Counting the bound states of the well e^(−r) − e^(−6r)

In the continuum in three dimensions, H = −∇² + V(r) (ħ = 1, mass ½), with V(r) = −120(e^(−r) − e^(−6r)). For E = 0, −10 and −30, limit the number N(ℓ) of levels below E with angular momentum ℓ, and the total Σ(2ℓ + 1)N(ℓ).

Limits and their constants are rounded outwards to the digits shown (lower ones down, upper ones up), before being turned into whole counts. The tables' limits and the percentages come from the printed numbers.

In t = ln r, N(ℓ) counts the levels of −d²/dt² − q below −λ², where λ = ℓ + ½ and q = r²(E − V). At E = 0, q = 120r²(1 − e^(−5r))e^(−r), which peaks at r ≈ 2.0. As q ≤ 64.96 ≤ 8.5², only ℓ ≤ 7 can count (Hardy). Each nodal interval needs its own share of ∫q₊^p dt, where q₊ = max(q, 0) (Bargmann for p = 1, otherwise Glaser–Martin–Grosse–Thirring):
∫q₊ dt = 350/3 ≈ 116.67, times 1/2, gives N ≤ 58.34/λ
∫q₊² dt = 76815625/14406 ≈ 5332.2, times 3/16, gives N ≤ 999.8/λ³
∫q₊⁴ dt ≈ 1.5854×10⁷, times 945/8192, gives N ≤ 1829000/λ⁷
Solvable wells in t, with y ∝ r^b, give both limits. Pöschl and Teller's c + Ay/(1 + y)² has ⌈(√(A + b²/4) − 2√(λ² − c))/b − ½⌉ levels. A negative count means none. Interval arithmetic proves:
(a) Aimed at ℓ = 5, y = (r/1.9)^(5/4) allows q ≥ −86.74 + 600y/(1 + y)², so N ≥ ⌈19.102 − 8√(λ² + 86.74)/5⌉.
(b) Aimed at ℓ = 0, y = (r/1.5)² allows q ≥ −4.81 + 224y/(1 + y)², so N ≥ ⌈7.000 − √(λ² + 4.81)⌉.
(c) Aimed at ℓ = 0, y = (r/1.9)² allows q ≤ 276y/(1 + y)², so N ≤ ⌈7.822 − λ⌉.
The table has the three integral limits that depend on λ, which are to be rounded down, and the lettered ones, which are to be rounded up. Then come the range that all the limits prove, and the true N from a validated node count.
ℓ | p=1 | p=2 | p=4 | (a) | (b) | (c) | proved | N
0 | 116.7 | 8000 | 235000000 | 4.17 | 4.75 | 7.33 | 5–8 | 6
1 | 38.9 | 297 | 108000 | 4.008 | 4.34 | 6.33 | 5–7 | 6
2 | 23.4 | 63.99 | 3000 | 3.67 | 3.67 | 5.33 | 4–6 | 5
3 | 16.7 | 23.4 | 285 | 3.18 | 2.86 | 4.33 | 4–5 | 4
4 | 12.97 | 10.98 | 48.95 | 2.55 | 1.99 | 3.33 | 3–4 | 3
5 | 10.7 | 6.01 | 12.1 | 1.79 | 1.07 | 2.33 | 2–3 | 2
6 | 8.98 | 3.65 | 3.74 | 0.93 | 0.13 | 1.33 | 1–2 | 2
7 | 7.78 | 2.37 | 1.38 | −0.04 | −0.82 | 0.33 | 0–1 | 1
The total, 167, is bracketed by 5 + 15 + 20 + 28 + 27 + 22 + 13 = 130 and 8 + 21 + 30 + 35 + 36 + 33 + 26 + 15 = 204. For ℓ ≤ 7, Bargmann alone allows 884, and all the integrals 667. Numerically, as λ rises from ½, N drops at λ ≈ 1.876, 3.179, 4.366, 5.478, 6.541 and 7.568. These have Σλ ≈ 29.008 and Σλ³ ≈ 999.65, which are 50% and 99.98% of their Lieb–Thirring limits, 58.34 and 999.8.

At E = −10, q = 10r²(−1 + 12e^(−r) − 12e^(−6r)), which peaks at r ≈ 1.4 and vanishes at 0.0177 and 2.48. As q ≤ 38.41 ≤ 6.5², only ℓ ≤ 5 can count. The integrals are about 50.944, 1397.8 and 1469800, so N ≤ 25.48/λ, 262.1/λ³ and 169600/λ⁷.
Morse's c + A(2y − y²) has ⌈(√A − √(λ² − c))/|b| − ½⌉ levels.
(a) Aimed at ℓ = 0, y = (r/1.4)^(5/4) allows q ≥ −7.33 + 45(2y − y²), so N ≥ ⌈4.866 − 4√(λ² + 7.33)/5⌉.
(b) Aimed at ℓ = 4, y = (r/1.3)³ allows q ≤ 9.41 + 120y/(1 + y)², so N ≤ ⌈3.186 − 2√(λ² − 9.41)/3⌉ for λ² > 9.41.
(c) Aimed at ℓ = 0, y = (r/1.1)^(5/2) allows q ≤ 184y/(1 + y)², so N ≤ ⌈4.949 − 4λ/5⌉.
ℓ | p=1 | p=2 | p=4 | (a) | (b) | (c) | proved | N
0 | 50.96 | 2100 | 21800000 | 2.66 | none | 4.55 | 3–5 | 4
1 | 16.99 | 77.7 | 9930 | 2.38 | none | 3.75 | 3–4 | 3
2 | 10.2 | 16.8 | 278 | 1.91 | none | 2.95 | 2–3 | 3
3 | 7.28 | 6.12 | 26.4 | 1.32 | 2.07 | 2.15 | 2–3 | 2
4 | 5.67 | 2.88 | 4.54 | 0.66 | 0.992 | 1.35 | 1 | 1
5 | 4.64 | 1.58 | 1.12 | −0.04 | 0.15 | 0.55 | 0–1 | 1
The total, 62, is bracketed by 3 + 9 + 10 + 14 + 9 = 45 and 5 + 12 + 15 + 21 + 9 + 11 = 73.

At E = −30, q = 30r²(−1 + 4e^(−r) − 4e^(−6r)), which peaks at r ≈ 0.86 and vanishes at 0.0618 and 1.39. As q ≤ 14.86 ≤ 4.5², only ℓ ≤ 3 can count. The integrals are about 16.275, 172.28 and 27028, so N ≤ 8.138/λ, 32.31/λ³ and 3118/λ⁷.
(a) Aimed at ℓ = 2, y = (r/0.86)^(5/4) allows q ≥ −8.26 + 23(2y − y²), so N ≥ ⌈3.336 − 4√(λ² + 8.26)/5⌉.
(b) Aimed at ℓ = 0, y = (r/0.86)^(3/2) allows q ≥ −2.8 + 17(2y − y²), so N ≥ ⌈2.248 − 2√(λ² + 2.8)/3⌉.
(c) Aimed at ℓ = 2, y = (r/0.78)⁴ allows q ≤ 2.96 + 56y/(1 + y)², so N ≤ ⌈1.437 − √(λ² − 2.96)/2⌉ for λ² > 2.96.
(d) Aimed at ℓ = 0, y = (r/0.75)³ allows q ≤ 0.05 + 68y/(1 + y)², so N ≤ ⌈2.294 − 2√(λ² − 0.05)/3⌉.
ℓ | p=1 | p=2 | p=4 | (a) | (b) | (c) | (d) | proved | N
0 | 16.3 | 259 | 400000 | 1.002 | 1.08 | none | 1.996 | 2 | 2
1 | 5.43 | 9.58 | 183 | 0.74 | 0.74 | none | 1.31 | 1–2 | 1
2 | 3.26 | 2.07 | 5.11 | 0.28 | 0.24 | 0.54 | 0.64 | 1 | 1
3 | 2.33 | 0.76 | 0.49 | −0.29 | −0.34 | −0.08 | −0.03 | 0 | 0
The total, 10, is bracketed by 2 + 3 + 5 = 10 and 2 + 6 + 5 = 13.